A donor with mass ratio 2, odd in z: a lower bound from the local energy, built term by term

An electron moves at distance r from a charge 1 fixed at the origin, and at distance ρ from the z axis. Its mass is 2 along z and 1 across, so throughout, the z terms of ∇² and of products of gradients are divided by 2. E is the lowest level with angular momentum 0 about the z axis that is odd in z. In the crystal's effective atomic units
  H = −∇²/2 + V, with V = −1/r.
A large variational calculation gives E ≈ −0.185557 (computed), and the continuum for this symmetry starts at 0. The task is to prove a lower bound without a basis set.

The configurations are 0 ≤ ρ ≤ r. The lowest state is unique and has no nodes beyond those that its symmetry forces, so it is χ times a function of r and ρ, where χ = z. As ∇²χ = 0, ∇²(χf) = χΔf, where Δf = ∇²f + 2∇χ·∇f/χ. Then
  |∇r|² = 1/2 + ρ²/(2r²), |∇ρ|² = 1, ∇r·∇ρ = ρ/r, Δr = 3/r − ρ²/(2r³), Δρ = 1/ρ.

The local energy of φ = χ exp(−S) is
  W = Hφ/φ = V + ΔS/2 − |∇S|²/2.
For any state ψ of this form, integration by parts gives ⟨ψ|H − W|ψ⟩ = ∫|∇ψ − ψ∇φ/φ|²/2 ≥ 0, so E ≥ inf W (Barta's inequality). Here S must be finite inside the region. It may have cusps, but no kink across a surface, which would add a delta function to W. W is concave in the coefficients of S, so optimizing them is a convex problem with one constraint for each configuration, and only a few constraints are active. Adding a multiple of f to S changes W at the rate Δf/2 − ∇S·∇f. It can raise the best bound by at most its coefficient times the sum of these rates, weighted by the active constraints' Lagrange multipliers. Limits are for ε → 0⁺. Where W diverges, the constraint is that its leading coefficient is not negative, and the rates are those of that coefficient. The rates use the printed coefficients. Multipliers and optimized values are only computed. The multipliers add up to 1, apart from those where W diverges, and negligible ones are left out. “Proved” means that W ≥ the bound, with its denominators cleared, was verified rigorously for all configurations by Bernstein subdivision. Proved bounds are rounded down, and the gaps and their percentages come from the bounds and E as printed.

Start with S = αr, for which
  W = (3α − 2)/(2r) − αρ²/(4r³) − α²/4 − α²ρ²/(4r²).
With α = 0.8, E ≥ −0.32 is proved, which leaves a gap of 0.13 to the computed E.
At the optimum, the active constraints are:
  (1) r = 5, ρ = 5 (perpendicular to the axis): W = −α²/2 + α/4 − 1/5, multiplier 1
  (2) r = ε, ρ = ε (at the origin, perpendicular to the axis): εW → 5α/4 − 1, multiplier 0.44
Constraint (1) lies on r = ρ, where
  W = (5α − 4)/(4ρ) − α²/2.

Each new term comes from a scan of simple ones, with constants sized from the variational wave function. Every candidate in turn is added, with all the coefficients roughly optimized, and one is picked by how much of the gap it closes, with a penalty for a long Δf. The other candidates shown are sampled afterwards, favouring those that gain, but leaving out any that beat it or nearly tie. Pairs of the candidates shown are tried too, though some may be skipped. A pair is kept only if it looks clearly better than those tried that include the term picked and have no tiny coefficient. The search also tries dropping a term that it added earlier, or changing any constant in it. These tries are reported only when they are adopted.

Round 1. About 60 candidates are tried for a term βf, including these:
  f = ln(1 + ρ), Δf = 1/(ρ(1 + ρ)) − 1/(1 + ρ)². It makes εW → β/2 at r = 5 + ε, ρ = ε, so β ≥ 0.
  f = ρ⁶/r⁵, Δf = 36ρ⁴/r⁵ − 60ρ⁶/r⁷ + 35ρ⁸/(2r⁹).
  f = ρ³/r², Δf = 9ρ/r² − 15ρ³/r⁴ + 4ρ⁵/r⁶.
  f = ρ²/(50 + r²), Δf = 4/(50 + r²) − 15ρ²/(50 + r²)² + 4r²ρ²/(50 + r²)³ + 4ρ⁴/(50 + r²)³.
  f = ρ⁴/(1 + r)³, Δf = 16ρ²/(1 + r)³ − 33ρ⁴/(r(1 + r)⁴) + 3ρ⁶/(2r³(1 + r)⁴) + 6ρ⁶/(r²(1 + r)⁵) + 6ρ⁴/(1 + r)⁵.
  f = ρ²/(1 + r), Δf = 4/(1 + r) − 7ρ²/(r(1 + r)²) + ρ⁴/(2r³(1 + r)²) + ρ⁴/(r²(1 + r)³) + ρ²/(1 + r)³.
  f = ρ²/(5 + r²), Δf = 4/(5 + r²) − 15ρ²/(5 + r²)² + 4r²ρ²/(5 + r²)³ + 4ρ⁴/(5 + r²)³.
With all the coefficients optimized again:
  f | rates at (1), (2) | weighted sum | best β | bound
  ln(1 + ρ) | −0.13, 0.5 | 0.09 | no gain (meaning under about 1% of what is left to gain)
  ρ⁶/r⁵ | −1.5, −3.3 | −3.0 | −0.12 | −0.262
  ρ³/r² | −1, −1 | −1.4 | −0.23 | −0.236
  ρ²/(50 + r²) | −0.072, 0 | −0.072 | no gain
  ρ⁴/(1 + r)³ | −0.81, 0 | −0.81 | −0.34 | −0.248
  ρ²/(1 + r) | −0.78, 0 | −0.78 | −0.25 | −0.215
  ρ²/(5 + r²) | −0.094, 0 | −0.094 | no gain
Keep ρ²/(1 + r), so that S = αr + βρ²/(1 + r).
With β = −0.246 and α = 0.9, E ≥ −0.216 is proved, which leaves a gap of 0.030.
At the optimum, the active constraints are:
  (1) r = 5.5, ρ = 0 (along the axis): W = −α²/4 + 3α/11 + 4β/13 − 2/11, multiplier 0.51
  (2) r = 1/ε, ρ = 1/ε (far away, perpendicular to the axis): W → −α²/2 − αβ − β²/2, multiplier 0.26
  (3) r = 0.66, ρ = 0.66 (perpendicular to the axis): multiplier 0.23
Constraint (1) lies on ρ = 0, where
  W = (3α − 2)/(2r) − α²/4 + 2β/(1 + r).

Round 2. About 60 candidates are tried for a term γf, including these:
  f = ρ⁴/r², Δf = 16ρ²/r² − 19ρ⁴/r⁴ + 4ρ⁶/r⁶. It makes ε²W → −2γ² at r = 1/ε, ρ = 1/ε, so γ = 0.
  f = ln(5 + r²), Δf = 7/(5 + r²) − 2r²/(5 + r²)² − 2ρ²/(5 + r²)².
  f = ρ³/r².
  f = ρ, Δf = 1/ρ. It makes εW → γ/2 at r = 5 + ε, ρ = ε, so γ ≥ 0.
  f = ρ²/r, Δf = 4/r − 6ρ²/r³ + 3ρ⁴/(2r⁵).
  f = ln(10 + r), Δf = 3/(r(10 + r)) − ρ²/(2r³(10 + r)) − 1/(2(10 + r)²) − ρ²/(2r²(10 + r)²).
With all the coefficients optimized again:
  f | rates at (1), (2), (3) | weighted sum | best γ | bound
  ln(5 + r²) | −0.065, 0, 0.43 | 0.066 | 0.089 | −0.2090
  ρ³/r² | 0, −0.65, −2.3 | −0.70 | −0.040 | −0.1946
  ρ | +∞, −0.65, 0.014 | +∞ | 0.016 | −0.2128
  ρ²/r | 0.36, −0.65, −1.1 | −0.24 | −0.072 | −0.2037
  ln(10 + r) | −0.012, 0, 0.10 | 0.017 | 0.85 | −0.2081
Keep ρ³/r², so that S = αr + βρ²/(1 + r) + γρ³/r².
With γ = −0.04, β = −0.174 and α = 0.838, E ≥ −0.1947 is proved, which leaves a gap of 0.0091.
At the optimum, the active constraints are:
  (1) r = 2.1, ρ = 1.1 (at 32° to the axis): multiplier 0.62
  (2) r = 1/ε, ρ = 1/ε (far away, perpendicular to the axis): W → −α²/2 − αβ − αγ − β²/2 − βγ − γ²/2, multiplier 0.32
  (3) r = 0.66, ρ = 0.66 (perpendicular to the axis): multiplier 0.06

Round 3. About 60 candidates are tried for a term δf, including these:
  f = r², Δf = 7. It makes ε²W → −δ² at r = 1/ε, ρ = 0, so δ = 0.
  f = r/(10 + ρ²), Δf = 3/(r(10 + ρ²)) − ρ²/(2r³(10 + ρ²)) − 4r/(10 + ρ²)² − 4ρ²/(r(10 + ρ²)²) + 8rρ²/(10 + ρ²)³. It makes ε²W → −2δ²/60025 at r = 1/ε + 5, ρ = 5, so δ = 0.
  f = ln(10 + r²), Δf = 7/(10 + r²) − 2r²/(10 + r²)² − 2ρ²/(10 + r²)².
  f = r/(20 + ρ²), Δf = 3/(r(20 + ρ²)) − ρ²/(2r³(20 + ρ²)) − 4r/(20 + ρ²)² − 4ρ²/(r(20 + ρ²)²) + 8rρ²/(20 + ρ²)³. It makes ε²W → −2δ²/164025 at r = 1/ε + 5, ρ = 5, so δ = 0.
  f = ρ⁴/(10 + r)³, Δf = 16ρ²/(10 + r)³ − 33ρ⁴/(r(10 + r)⁴) + 3ρ⁶/(2r³(10 + r)⁴) + 6ρ⁶/(r²(10 + r)⁵) + 6ρ⁴/(10 + r)⁵.
  f = ρ⁴/(1 + r)⁴, Δf = 16ρ²/(1 + r)⁴ − 44ρ⁴/(r(1 + r)⁵) + 2ρ⁶/(r³(1 + r)⁵) + 10ρ⁶/(r²(1 + r)⁶) + 10ρ⁴/(1 + r)⁶.
With all the coefficients optimized again:
  f | rates at (1), (2), (3) | weighted sum | best δ | bound
  ln(10 + r²) | 0.078, 0, 0.24 | 0.063 | 0.081 | −0.1908
  ρ⁴/(10 + r)³ | 0.0042, −0.62, 0.0019 | −0.20 | −0.064 | −0.1905
  ρ⁴/(1 + r)⁴ | 0.055, 0, 0.0079 | 0.035 | 0.14 | −0.1915
Keep ρ⁴/(10 + r)³, so that S = αr + βρ²/(1 + r) + γρ³/r² + δρ⁴/(10 + r)³.
With δ = −0.06, γ = −0.04, β = −0.156 and α = 0.843, E ≥ −0.1906 is proved, which leaves a gap of 0.0050.
At the optimum, the active constraints are:
  (1) r = 2.85, ρ = 1.73 (at 37° to the axis): multiplier 0.82
  (2) r = 5.4, ρ = 5.4 (perpendicular to the axis): multiplier 0.1
  (3) r = 1, ρ = 1 (perpendicular to the axis): multiplier 0.08

Round 4. Try other constants in the term ρ²/(1 + r), written as ρ²/(k + r):
  k = 0.2: −0.1898
  k = 0.5: −0.1893
  k = 3: −0.1963
  k = 5: −0.1991
Keep k = 0.5, so that S = αr + βρ²/(0.5 + r) + γρ³/r² + δρ⁴/(10 + r)³.
With δ = −0.25, γ = −0.03, β = −0.148 and α = 0.834, E ≥ −0.1894 is proved, which leaves a gap of 0.0038.
At the optimum, the active constraints are:
  (1) r = 2.58, ρ = 1.36 (at 32° to the axis): multiplier 0.712
  (2) r = 3.4, ρ = 3.4 (perpendicular to the axis): multiplier 0.28
  (3) r = 0.4, ρ = 0.4 (perpendicular to the axis): multiplier 0.008

Round 5. About 60 candidates are tried for a term ηf, including these:
  f = r²/(5 + r²), Δf = 5(35 + 3r² − 4ρ²)/(5 + r²)³.
  f = ρ⁶/r⁵.
  f = ρ³/(3 + r), Δf = 9ρ/(3 + r) − 9ρ³/(r(3 + r)²) + ρ⁵/(2r³(3 + r)²) + ρ⁵/(r²(3 + r)³) + ρ³/(3 + r)³. It makes ε²W → −2η² at r = 1/ε, ρ = 1/ε, so η = 0.
  f = ρ³/(10 + r), Δf = 9ρ/(10 + r) − 9ρ³/(r(10 + r)²) + ρ⁵/(2r³(10 + r)²) + ρ⁵/(r²(10 + r)³) + ρ³/(10 + r)³. It makes ε²W → −2η² at r = 1/ε, ρ = 1/ε, so η = 0.
With all the coefficients optimized again:
  f | rates at (1), (2), (3) | weighted sum | best η | bound
  r²/(5 + r²) | −0.015, −0.067, 0.53 | −0.025 | −0.025 | −0.1888
  ρ⁶/r⁵ | 0.29, −1.6, −8.8 | −0.31 | −0.0080 | −0.1875
Keep ρ⁶/r⁵, so that S = αr + βρ²/(0.5 + r) + γρ³/r² + δρ⁴/(10 + r)³ + ηρ⁶/r⁵.
With η = −0.008, δ = −0.11, γ = −0.011, β = −0.166 and α = 0.836, E ≥ −0.18756 is proved, which leaves a gap of 0.0020.

In all, S = 0.836r − 0.166ρ²/(0.5 + r) − 0.011ρ³/r² − 0.11ρ⁴/(10 + r)³ − 0.008ρ⁶/r⁵
gives E ≥ −0.18756. The gap is 1.5% of the first one, and 1.1% of the binding energy. Optimized, all the terms give −0.1875, and leaving out one that was added earlier would give:
  without ρ²/(0.5 + r): −0.2018
  without ρ³/r²: −0.1890
  without ρ⁴/(10 + r)³: −0.1971